A screened interlayer exciton

For layers 3 apart with screening length r₀ = 1, the attraction is modelled as v = ∫₀^∞ e^(−t) dt/√(r² + 9 + t²). In excitonic units the relative motion in the continuum plane has H = −½∇² + V, with V = −v. Enclose E, the second level with angular momentum m = 2.

Bounds are rounded outwards (lower ones down, upper ones up), and coefficients so as to lower each tangent and raise the parabola. Gaps and percentages come from the printed numbers.

On radial functions, with measure r dr, H = −½(d²/dr² + (1/r)d/dr) + 2/r² + V. Near 0, v ≈ 0.3102, and far out v ≈ 1/r − 5.5/r³. Since V ≥ −1/r, the Coulomb level with one node, n = 7/2, gives E ≥ −1²/(2·3.5²) = −2/49. V is convex in 1/r, so it lies above its tangent at r = 13, −0.00451 − 0.9107/r. Hence E ≥ −0.00451 − 0.9107²/(2·3.5²) ≥ −0.03837. V is concave in r², so it lies below the parabola −0.05692 + 0.00002777r² that touches at r = 26. Its frequency is ω = √0.00005554, so E ≤ −0.05692 + 5ω ≤ −0.01965.

Some values, each from the unrounded v:
r | r·v | V | tangent | parabola
0.6 | 0.183 | −0.305 | −1.52 | −0.0569
2 | 0.525 | −0.263 | −0.460 | −0.0568
5 | 0.837 | −0.167 | −0.187 | −0.0562
10 | 0.950 | −0.0950 | −0.0956 | −0.0541
20 | 0.987 | −0.0493 | −0.0500 | −0.0458
30 | 0.994 | −0.0331 | −0.0349 | −0.0319
50 | 0.998 | −0.0200 | −0.0227 | 0.0125
100 | 0.999 | −0.00999 | −0.0136 | 0.221

Temple's E ≥ ⟨H⟩ − variance/(ρ − ⟨H⟩) needs a floor ρ under all but two levels of m = 2. The tangent at r = 21, with n = 9/2, gives −0.00114 − 0.9639²/(2·4.5²) ≥ −0.02409. That is used as ρ.

Lehmann's and Ritz's bounds from r² (1 + αr)exp(−αr), with a geometric sequence of α chosen afresh in each row. The moments (uncertified) are Ritz's, and the variance is that of the mixture with the highest Temple bound. Gaps are relative to the binding at the best upper bound.
functions | first α | ratio | ⟨r⟩ | ⟨v⟩ | variance | lower | upper | gap/binding | seconds, given the α
2 | 0.24 | 1.5 | 19.4 | 0.0634 | 2.8e-6 | −0.03474 | −0.03446 | 0.0081 | 0.009
3 | 0.24 | 1.5 | 19.6 | 0.0622 | 4.5e-7 | −0.034522 | −0.034478 | 0.0013 | 0.01
4 | 0.2 | 1.3 | 19.6 | 0.0621 | 8.0e-7 | −0.034554 | −0.034478 | 0.0022 | 0.01
6 | 0.2 | 1.3 | 19.6 | 0.0621 | 1.1e-8 | −0.03448088 | −0.03448010 | 2.3e-5 | 0.02
9 | 0.2 | 1.2 | 19.6 | 0.0621 | 5.2e-10 | −0.034480399 | −0.034480352 | 1.4e-6 | 0.02
13 | 0.2 | 1.2 | 19.6 | 0.0621 | 6.4e-12 | −0.03448035378 | −0.03448035327 | 1.5e-8 | 0.02

So −0.03448035378 ≤ E ≤ −0.03448035327. Half of the variance comes from r < 2.2 with two functions, and from r < 55 with 13. Relative to the binding energy, the earlier lower bounds fall short of the best upper one by 18% (Coulomb) and 11% (tangent).

Varying r₀:
r₀ | tangent | parabola | lower | upper
0.35 | −0.03869 | −0.0197 | −0.034993 | −0.034991
0.7 | −0.03855 | −0.01968 | −0.034761 | −0.034760
1 | −0.03837 | −0.01965 | −0.034481 | −0.034480
1.4 | −0.03804 | −0.0196 | −0.034035 | −0.034034
2.8 | −0.03649 | −0.0193 | −0.032240 | −0.032239